The ³N terms of i²² with Coulomb repulsion on a sphere: a test of Hund's first rule by pair counting

22 electrons occupy the 26 states of one l = 6 shell, without spin–orbit coupling. With n_λ the number of pairs of orbital angular momentum λ,
H = 100 n₀ + 28 n₁ + 29 n₂ + 6 n₃ + 8 n₄ − 6 n₅ − 2 n₆ − 12 n₇ − 6 n₈ − 14 n₉ − 4 n₁₀ − 11 n₁₁ + 22 n₁₂,
scaled and rounded from Coulomb repulsion on a sphere's surface, less its monopole part. Bound E, the lowest of the eleven ³N terms, and compare it with the term that Hund's rules pick.

Bounds are rounded outwards (lower ones down, upper ones up), the certificate's collected terms down, and the distance to Hund's term up. Gaps and percentages come from the printed numbers.

Hund's term ⁵X occurs once and contains the determinant with m = 6, …, −6 up and m = 6, 5, 4, 3, 2, 1, 0, −1, −2 down. That has n₀ = 9/13, n₁ = 81/13, n₂ = 45/13, n₃ = 189/13, n₄ = 81/13, n₅ = 297/13, n₆ = 9, n₇ ≈ 31.71, n₈ = 153/13, n₉ ≈ 41.17, n₁₀ = 189/13, n₁₁ ≈ 51.51 and n₁₂ = 225/13, so, from the unrounded numbers, E(⁵X) ≈ −945.37.

Minimizing ⟨H⟩ over mean n_λ ≥ 0, under conditions that every state obeys, bounds E from below. Of the 231 pairs, spin 1 makes Y = n₁ + n₃ + n₅ + n₇ + n₉ + n₁₁ = S(S + 1)/2 + 3·22·20/8 = 166 triplets. L = 10 fixes X = 2 n₁ + 6 n₂ + 12 n₃ + 20 n₄ + 30 n₅ + 42 n₆ + 56 n₇ + 72 n₈ + 90 n₉ + 110 n₁₀ + 132 n₁₁ + 156 n₁₂ at 110 + 22·20·42 = 18590. So E ≥ −2653.5, at n₇ = 515/17, n₈ = 65 and n₉ ≈ 135.71. The squares of the charge and spin multipoles of rank k ≤ 12 can't be negative: G_k = 22 + 2 Σ R_k n_λ ≥ 0 and G′_k = 66 + 2 (Σ_(λ odd) − 3 Σ_(λ even)) R_k n_λ ≥ 0, with the 6j symbol R_k = 13(−1)^λ{6 6 λ; 6 6 k}. The four holes form pairs too. In a channel of w = 2λ + 1 (singlet) or 3(2λ + 1) (triplet) states, reordering the operators counts h_λ = n_λ + w(1 − 2·22/26) ≥ 0 of them, so n₀ ≥ 9/13, n₁ ≥ 81/13, n₂ ≥ 45/13, n₃ ≥ 189/13, n₄ ≥ 81/13, n₅ ≥ 297/13, n₆ ≥ 9, n₇ ≥ 405/13, n₈ ≥ 153/13, n₉ ≥ 513/13, n₁₀ ≥ 189/13, n₁₁ ≥ 621/13 and n₁₂ ≥ 225/13. With v particles unpaired (the seniority), the quasi-spin Casimir gives n₀ = (22 − v)(6 − v)/52. Only v = 4 occurs here, so n₀ = 9/13.

Each step imposes the violated condition that raises the bound most. Only the closest runners-up are named, and bounds come from the unrounded minima.
1. G₂ = 22 + (770 n₀ + 715 n₁ + 609 n₂ + 460 n₃ + 280 n₄ + 85 n₅ − 105 n₆ − 266 n₇ − 370 n₈ − 385 n₉ − 275 n₁₀ + 484 n₁₂)/385 is −197 there. Imposing G₂ ≥ 0 gives E ≥ −1755.4, at n₅ ≈ 44.20, n₆ = 65, n₇ ≈ 20.31 and n₁₁ ≈ 101.49. In its place, n₁₂ ≥ 225/13 would give −2083.3, G′₉ (which was −114) would give −2385.1 and n₁₁ ≥ 621/13 would give −2392.1.
2. G₄ = 22 + (47124 n₀ + 35904 n₁ + 17136 n₂ − 2907 n₃ − 17297 n₄ − 20880 n₅ − 12600 n₆ + 3066 n₇ + 16542 n₈ + 16632 n₉ − 1584 n₁₀ − 22869 n₁₁ + 9801 n₁₂)/23562 is −148 there. Imposing G₄ ≥ 0 gives E ≥ −1333.5, at n₃ ≈ 56.47, n₅ ≈ 0.823, n₈ = 65, n₉ ≈ 27.18 and n₁₁ ≈ 81.52. In its place, n₁₂ ≥ 225/13 would give −1413.1, G′₁₁ (which was −50) would give −1545.9 and n₁ ≥ 81/13 would give −1606.3.
3. G₆ = 22 + (14212 n₀ + 7106 n₁ − 1938 n₂ − 6460 n₃ − 3800 n₄ + 2451 n₅ + 5253 n₆ + 1086 n₇ − 4710 n₈ − 2365 n₉ + 5797 n₁₀ − 2904 n₁₁ + 484 n₁₂)/7106 is −114 there. Imposing G₆ ≥ 0 gives E ≥ −1095.2, at n₁ ≈ 9.03, n₃ ≈ 44.72, n₆ ≈ 23.21, n₉ ≈ 56.03, n₁₀ ≈ 41.79 and n₁₁ ≈ 56.22. In its place, n₁₂ ≥ 225/13 would give −1155.2.
4. Imposing n₀ ≥ 9/13 gives E ≥ −1055.6, at n₀ = 9/13, n₁ ≈ 8.34, n₃ ≈ 44.43, n₆ ≈ 23.66, n₉ ≈ 56.47, n₁₀ ≈ 40.65 and n₁₁ ≈ 56.76. In its place, G₁₂ (which was −27) would give −1063.8.
5. G′₆ = 66 − (42636 n₀ − 7106 n₁ − 5814 n₂ + 6460 n₃ − 11400 n₄ − 2451 n₅ + 15759 n₆ − 1086 n₇ − 14130 n₈ + 2365 n₉ + 17391 n₁₀ + 2904 n₁₁ + 1452 n₁₂)/7106 is −164 there. Imposing G′₆ ≥ 0 gives E ≥ −1028.5, at n₀ = 9/13, n₁ ≈ 22.28, n₃ ≈ 11.12, n₅ ≈ 7.59, n₆ ≈ 37.26, n₈ ≈ 27.05, n₉ ≈ 43.57 and n₁₁ ≈ 81.45. In its place, G₁₂ (which was −24) would give −1029.2.
6. G₁₂ ≈ 22 + 2 n₀ − 1.7143 n₁ + 1.2571 n₂ − 0.7857 n₃ + 0.416 n₄ − 0.1849 n₅ + 0.0681 n₆ − 0.0204 n₇ + 0.0049 n₈ − 0.0009 n₉ + 0.0001 n₁₀ − 1×10⁻⁵ n₁₁ + 4×10⁻⁷ n₁₂ is −22.3 there. Imposing G₁₂ ≥ 0 gives E ≥ −992.5, at n₀ = 9/13, n₁ ≈ 21.35, n₂ ≈ 1.99, n₃ ≈ 0.643, n₄ ≈ 21.34, n₆ ≈ 34.76, n₈ ≈ 6.21, n₉ ≈ 67.03 and n₁₁ ≈ 76.98. In its place, n₁₂ ≥ 225/13 would give −1000.5.
7. G′₃ = 66 + (924 n₀ − 264 n₁ + 552 n₂ − 83 n₃ − 57 n₄ + 100 n₅ − 420 n₆ + 126 n₇ − 174 n₈ − 44 n₉ + 396 n₁₀ − 121 n₁₁ − 363 n₁₂)/154 is −149 there. Imposing G′₃ ≥ 0 gives E ≥ −980.7, at n₀ = 9/13, n₁ ≈ 0.388, n₃ ≈ 27.93, n₆ ≈ 13.21, n₇ ≈ 85.53, n₈ ≈ 15.77, n₉ ≈ 3.19, n₁₀ ≈ 10.57, n₁₁ ≈ 48.95 and n₁₂ ≈ 24.76. In its place, n₁₀ ≥ 189/13 would give −981.4.
8. Imposing n₄ ≥ 81/13 gives E ≥ −979.4, at n₀ = 9/13, n₁ ≈ 3.88, n₃ ≈ 23.88, n₄ = 81/13, n₆ ≈ 12.56, n₇ ≈ 71.66, n₈ ≈ 12.58, n₉ ≈ 14.32, n₁₀ ≈ 13.05, n₁₁ ≈ 52.26 and n₁₂ ≈ 19.89. In its place, n₉ ≥ 513/13 would give −979.4.
9. Imposing n₉ ≥ 513/13 gives E ≥ −978.6, at n₀ = 9/13, n₁ ≈ 3.16, n₃ ≈ 20.46, n₄ = 81/13, n₅ ≈ 24.21, n₆ ≈ 9.91, n₇ ≈ 34.52, n₈ ≈ 12.53, n₉ = 513/13, n₁₀ ≈ 15.38, n₁₁ ≈ 44.19 and n₁₂ ≈ 20.25. In its place, n₅ ≥ 297/13 would give −978.6.
10. Imposing n₂ ≥ 45/13 gives E ≥ −978.4, at n₀ = 9/13, n₁ ≈ 8.30, n₂ = 45/13, n₃ ≈ 16.80, n₄ = 81/13, n₅ ≈ 17.48, n₆ ≈ 12.43, n₇ ≈ 27.41, n₈ ≈ 14.27, n₉ = 513/13, n₁₀ ≈ 16.39, n₁₁ ≈ 56.56 and n₁₂ ≈ 11.52. In its place, n₁ ≥ 81/13 would give −978.5.
11. Imposing n₁₂ ≥ 225/13 gives E ≥ −970.6, at n₀ = 9/13, n₁ ≈ 4.22, n₂ = 45/13, n₃ ≈ 17.34, n₄ = 81/13, n₅ ≈ 19.21, n₆ ≈ 12.86, n₇ ≈ 35.79, n₈ ≈ 11.32, n₉ = 513/13, n₁₀ ≈ 13.13, n₁₁ ≈ 49.97 and n₁₂ = 225/13. In its place, G₃ (which was −16) would give −973.6.
12. Imposing n₁ ≥ 81/13 gives E ≥ −960.0, at n₀ = 9/13, n₁ = 81/13, n₂ = 45/13, n₃ ≈ 11.06, n₄ = 81/13, n₅ ≈ 30.30, n₆ ≈ 7.99, n₇ ≈ 28.22, n₈ ≈ 18.39, n₉ = 513/13, n₁₀ ≈ 10.93, n₁₁ ≈ 50.73 and n₁₂ = 225/13. In its place, n₈ ≥ 153/13 would give −969.9.
13. Imposing n₃ ≥ 189/13 gives E ≥ −938.8, at n₀ = 9/13, n₁ = 81/13, n₂ = 45/13, n₃ = 189/13, n₄ = 81/13, n₅ ≈ 19.00, n₆ ≈ 13.48, n₇ ≈ 37.07, n₈ ≈ 10.21, n₉ = 513/13, n₁₀ ≈ 13.62, n₁₁ ≈ 49.71 and n₁₂ = 225/13. In its place, n₁₀ ≥ 189/13 would give −954.0.
14. Imposing n₅ ≥ 297/13 gives E ≥ −935.9, at n₀ = 9/13, n₁ = 81/13, n₂ = 45/13, n₃ = 189/13, n₄ = 81/13, n₅ = 297/13, n₆ ≈ 9.92, n₇ ≈ 31.83, n₈ ≈ 14.77, n₉ ≈ 41.23, n₁₀ ≈ 12.62, n₁₁ ≈ 49.33 and n₁₂ = 225/13. In its place, n₁₀ ≥ 189/13 would give −936.2.
15. Imposing n₁₀ ≥ 189/13 gives E ≥ −932.8, at n₀ = 9/13, n₁ = 81/13, n₂ = 45/13, n₃ = 189/13, n₄ = 81/13, n₅ = 297/13, n₆ ≈ 8.98, n₇ ≈ 34.14, n₈ ≈ 13.79, n₉ = 513/13, n₁₀ = 189/13, n₁₁ ≈ 48.79 and n₁₂ = 225/13.
16. Imposing n₆ ≥ 9 gives E ≥ −932.8, at n₀ = 9/13, n₁ = 81/13, n₂ = 45/13, n₃ = 189/13, n₄ = 81/13, n₅ = 297/13, n₆ = 9, n₇ ≈ 34.11, n₈ = 179/13, n₉ ≈ 39.50, n₁₀ = 189/13, n₁₁ ≈ 48.78 and n₁₂ = 225/13.
Now all 37 hold. For a certificate, subtract the conditions with rounded multipliers, collect terms, and give all 231 pairs the lowest coefficient:
H ≥ H − 3.959 G₂ − 92.633 h₀ − 6.1287 h₄ − 23.426 h₂ − 21.136 h₁₂ − 28.679 h₁ − 9.5299 h₃ − 1.797 h₅ − 1.8908 h₁₀ − 0.59 h₆ + 7.4348 (Y − 166) + 0.022833 (X − 18590)
≥ −805.4217 − 0.5510 n₀ − 0.5510 n₁ − 0.5515 n₂ − 0.5514 n₃ − 0.5514 n₄ − 0.5513 n₅ − 0.5513 n₆ − 0.5513 n₇ − 0.5513 n₈ − 0.5513 n₉ − 0.5514 n₁₀ − 0.5513 n₁₁ − 0.5511 n₁₂
≥ −805.4217 − 231·0.5515 ≥ −932.9. The unrounded certificate, which isn't printed, proves the stronger −932.8.

The best ³N vector in 82 determinants, with n_λ ≈ 0.69, 6.24, 3.47, 14.66, 6.43, 23.47, 9.71, 32.09, 12.56, 40.77, 14.83, 48.77, 17.31, gives E ≤ −922.6. Its excess of 10.3 over −932.9 comes from the certificate's terms (multiplier times value in the unrounded state), led by 3.959·1.34 for G₂ (52%), 6.1287·0.200 for h₄ (12%), 1.797·0.629 for h₅ (11%), 9.5299·0.117 for h₃ (11%) and 1.8908·0.291 for h₁₀ (5%). The linear program (20 ms) leaves a gap of 45% of 22.8, that vector's distance to ⁵X. For O cubic in the fermion operators, O†O + OO† ≥ 0 has no three-body part. These T1 and T2 conditions (0.3 s) raise the bound to −929.8 (gap 32%).
So 15.5 ≤ E − E(⁵X) ≤ 22.8, with the lower bound from the run with T1 and T2, whose own certificate isn't printed. The ³N terms obey Hund's first rule, as is proved from step 13 on.

Lower and upper bounds on the lowest term of each of these types, measured from ⁵X:
term | how many | linear program | + T1, T2 | at most
³I | 11 | 14.4 | 17.9 | 26.4
³K | 14 | 14.0 | 17.4 | 25.3
³L | 12 | 13.6 | 16.8 | 24.8
³M | 14 | 13.0 | 16.2 | 25.6
³N | 11 | 12.5 | 15.5 | 22.8
³O | 12 | 12.0 | 14.7 | 21.3
³Q | 9 | 11.4 | 13.8 | 20.7
³R | 9 | 10.8 | 12.9 | 18.3
³T | 6 | 10.2 | 12.0 | 17.1